TM gap above band 3 of a hexagonal photonic crystal of round rods, with plane group p31m

Light in the plane of an infinite crystal obeys −∇²E = (2πν)² εE, for the field perpendicular to the plane, where ν is 1 over the vacuum wavelength. The cell is spanned by two unit vectors 120° apart. With centres in fractional coordinates, ε = 9 in discs of radius 0.1 centred at (0, 0.55), (0.45, 0.45) and (0.55, 0); and ε = 1 elsewhere. Bound max ν₃(k) and min ν₄(k) over the Brillouin zone.

Bounds, including that on |k|, are rounded outwards (lower ones down, upper ones up). So are the percentages that bound gap/midgap, which come from the printed bounds on ν.

Wave vectors are listed in the reciprocal basis, so exp(2πi G·r) is periodic for integers G = (h, j), and |G|² = (4/3)[h² + hj + j²]. The discs fill f = 3×π×0.1²/(√3/2) ≈ 0.10883 of the cell. So ε has mean 1.871 and Fourier coefficients 8 × f F S, where F = 2J₁(x)/x at x = 2π|G| × radius, and S is the mean of exp(−2πi G·r) over the centres. These are the first few, with each entry calculated from unrounded values:

G | G² | x | F | S | coefficient
(1, 0) | 4/3 | 0.73 | 0.936 | −0.301 | −0.245
(1, 1) | 4 | 1.26 | 0.815 | −0.364 + 0.402i | −0.259 + 0.285i
(2, 0) | 16/3 | 1.45 | 0.759 | 0.873 | 0.577
(2, 1) | 28/3 | 1.92 | 0.605 | −0.243 − 0.363i | −0.128 − 0.191i
(3, 0) | 12 | 2.18 | 0.514 | −0.059 | −0.026
(2, 2) | 16 | 2.51 | 0.393 | 0.642 − 0.075i | 0.220 − 0.026i
(3, 1) | 52/3 | 2.62 | 0.357 | −0.410 + 0.690i | −0.127 + 0.214i

Write [g] for a function's matrix in the kept plane waves. Ritz's method, with [ε], gives upper bounds. By Cauchy–Schwarz, multiplication by a positive g is at least the operator that is [1/g]⁻¹ on those waves and 0 on the rest. Apply that to g = c − ε, with a constant c > 9. The omitted waves then decouple and see ε = c. So replacing [ε] by c − [1/g]⁻¹ gives lower bounds, so long as each omitted wave has |k + G|² ≥ cν².

Symmetry and time reversal leave 1/12 of the zone, a triangle with corners Γ = (0, 0), M = (1/2, 0) and K = (1/3, 1/3). There |k| ≤ 0.667, so c = (least omitted |G| − 0.667)²/1.01², rounded down, serves up to ν = 1.01. Where a coarse search puts the edges:

waves | next G² | c | ν₃ at Γ | ν₄ at M | time
13 | 16/3 | 2.64 | ≤ 0.626, no lower bound | ≤ 0.848, no lower bound | 2 ms
43 | 52/3 | 11.9 | [0.553, 0.597] | [0.767, 0.824] | 7 ms
121 | 48 | 38.4 | [0.5879, 0.5941] | [0.8125, 0.8163] | 39 ms
349 | 388/3 | 112 | [0.5925, 0.5937] | [0.81505, 0.81574] | 0.6 s

With 349 waves, the symmetry points and corners have:

k | vacuum ν² | ν₃ | ν₄
Γ | 0, 4/3 (×6) | [0.592, 0.594] | [0.945, 0.947]
M | 1/3 (×2), 1 (×2) | [0.573, 0.575] | [0.815, 0.816]
K | 4/9 (×3), 16/9 (×3) | [0.508, 0.509] | [0.818, 0.819]

The quadratic form is convex in k. So on a triangle, the top Ritz value in the centre's three lowest states is greatest at a corner, and bounds ν₃ from above. Five triangles give ν₃ ≤ 0.6044:

corners | its ν there
Γ, (1/8, 0), (1/12, 1/12) | 0.6014, 0.5921, 0.5914
(1/12, 1/12), (1/4, 0), (1/6, 1/6) | 0.5941, 0.5905, 0.5769
(1/8, 0), (1/4, 0), (1/12, 1/12) | 0.5921, 0.5867, 0.5927
(1/6, 1/6), M, K | 0.5871, 0.6044, 0.5218
(1/4, 0), M, (1/6, 1/6) | 0.5893, 0.5823, 0.5820

For ν₄, take the lower-bound form, replace it by its tangent in k at the centre, and add a large penalty, of rank three, on its own three lowest states there. The least eigenvalue is then at most ν₄², and concave in k, so it's least at a corner. Five triangles give ν₄ ≥ 0.7893:

corners | its ν there
Γ, (1/4, 0), (1/6, 1/6) | 0.9281, 0.8501, 0.8323
(1/6, 1/6), (1/3, 1/12), K | 0.8325, 0.8159, 0.7917
(1/4, 0), (1/3, 1/12), (1/6, 1/6) | 0.8507, 0.8197, 0.8412
(1/4, 0), M, (1/3, 1/12) | 0.8441, 0.8008, 0.8229
(1/3, 1/12), M, K | 0.8171, 0.7947, 0.7893

Now bisect the worst cell repeatedly, each half keeping its parent's bound if that is better.

triangles | max ν₃ ≤ | min ν₄ ≥ | gap/midgap ≥ | time
1 + 1 | 0.6907 | 0.7547 | 8.8% | 0.2 s
5 + 5 | 0.6044 | 0.7893 | 26.5% | 1.4 s
20 + 20 | 0.5937 | 0.8133 | 31.2% | 5.9 s
20 + 80 | 0.5937 | 0.8150 | 31.4% | 27 s

So 0.5937 < ν < 0.8150 has no TM mode. Conversely ν₃ ≥ 0.5925 at Γ and ν₄ ≤ 0.81574 at M, which encloses both edges and limits the ratio to 31.8%. Before rounding, the cutoff's uncertainty in those two levels makes up nearly all of the enclosures' combined width. Those two Ritz states hold 88% and 30% of their electric energy where ε = 9.

TE modes fill this gap: band 2 runs from below 0.541 at M to above 0.926 at Γ.

With 151 waves and other sizes:

radius | max ν₃ | min ν₄
0.085 | [0.639, 0.649] | [0.840, 0.845]
0.095 | [0.602, 0.612] | [0.821, 0.826]
0.105 | [0.571, 0.580] | [0.800, 0.806]
0.115 | [0.545, 0.552] | [0.776, 0.783]

Raising ε anywhere lowers every frequency, so 0.649 < ν < 0.776 stays free of TM modes even if each radius errs independently by up to 0.015.